The ground-state spin of Fe₁₆ as a ring of 4 linked cubanes

All 16 sites are Fe³⁺ (s = 5/2). H = Σ J Sᵢ·Sⱼ over 28 bonds (model values, cm⁻¹):
J = 30 on 1–2, 1–3, 1–4, 2–3, 2–4, 3–4, 5–6, 5–7, 5–8, 6–7, 6–8, 7–8, 9–10, 9–11, 9–12, 10–11, 10–12, 11–12, 13–14, 13–15, 13–16, 14–15, 14–16, 15–16
J = 20 on 1–16, 4–5, 8–9, 12–13
Without diagonalizing, which total spin from 0 to 40 has the least energy E(S)? M is the total Sᶻ.

Bounds are rounded outwards (lower ones down, upper ones up). Differences and the percentage come from the printed bounds.

Lieb–Mattis fails on the loop 1–2–3–1, with its 3 antiferromagnetic bonds. A best collinear state turns 2, 3, 5, 6, 9, 10, 13, 16 down and frustrates 1–4, 2–3, 5–6, 7–8, 9–10, 11–12, 13–16, 14–15, for an energy −5000 + 2×1500 = −2000 and |M| = 0. A matrix-product state certifies E(0) ≤ −2510.2. Any sector with a lower bound above that is out.

Split H − 60M into solvable pieces, whose minima add up to a lower bound. S(A) sums the spins on the sites A, and a ⊗ b → c gives the sizes of two spins and of their sum. M′ is a piece's own M:
  20 S₁·S₁₆ is least at 5/2 ⊗ 5/2 → 0: 20×(−8.75) = −175; likewise S₄·S₅, S₈·S₉ and S₁₂·S₁₃
  15 S(1,2,3,4)² − 60M′ is least at spin 1: 15×2 − 60×1 = −30; likewise S(5,6,7,8)², S(9,10,11,12)² and S(13,14,15,16)²
The pieces' fields total 60 on every site. Subtract the squares' s(s+1) terms, 2100. The sum is −4×175 − 4×30 − 2100 = −2920, so at M = S, E(S) ≥ −2920 + 60S. That reaches −2510.2 at S ≈ 6.83, and excludes S ≥ 7.

A moment bound minimizes ⟨H⟩ requiring only ⟨O†O⟩ ≥ 0 for spin polynomials O of a given degree (at degree 3, scalars and vectors on connected sites), and that S² acts as S(S+1) in the moments used. Optimality adds two facts about a sector's lowest state: ⟨[H, Sᵢ·Sⱼ×Sₖ]⟩ = 0, and ⟨[O, [H, O]]⟩ ≥ 0 for O = Σ c Sᵢ·Sⱼ. Certified bounds on E(S) (costs are for S = 0), with a dash where one wasn't run:
S | multiplets | degree 1 (13 moments, <0.1 s) ≥ | degree 2 (399, 0.7 s) ≥ | + optimality (399, 1 s) ≥ | + degree 3 (1144, 4 s) ≥ | trial ≤
0 | 1.7×10⁹ | −2800.1 | −2518.8 | −2517.3 | −2510.8 | −2510.2
1 | 4.9×10⁹ | −2792.6 | −2511.4 | −2509.8 | −2502.7 | −2496.6
2 | 7.9×10⁹ | −2777.6 | −2496.4 | – | – | –
3 | 1.0×10¹⁰ | −2755.1 | −2473.6 | – | – | –
4 | 1.2×10¹⁰ | −2725.1 | −2442.8 | – | – | –
5 | 1.4×10¹⁰ | −2687.6 | −2403.6 | – | – | –
6 | 1.4×10¹⁰ | −2642.6 | −2356.2 | – | – | –
The spins not listed are already excluded.

Degree 1 removes none; degree 2 removes S = 2 to 6; optimality removes S = 1. E(0) is enclosed to 0.6 cm⁻¹ (0.024% of 2510.2). So the ground state has S = 0, as the collinear state suggests. The lowest level of another spin lies between −2502.7 + 2510.2 = 7.5 and −2496.6 + 2510.8 = 14.2 cm⁻¹ higher.

Uncertified, symmetrized ⟨Sᵢ·Sⱼ⟩ at S = 0 in the last relaxation (trial state in brackets), for one bond of each symmetry class: −0.06 (0.00) on 1–2, −7.49 (−7.61) on 1–4, −6.85 (−6.85) on 1–16, −8.64 (−8.75) on 2–3.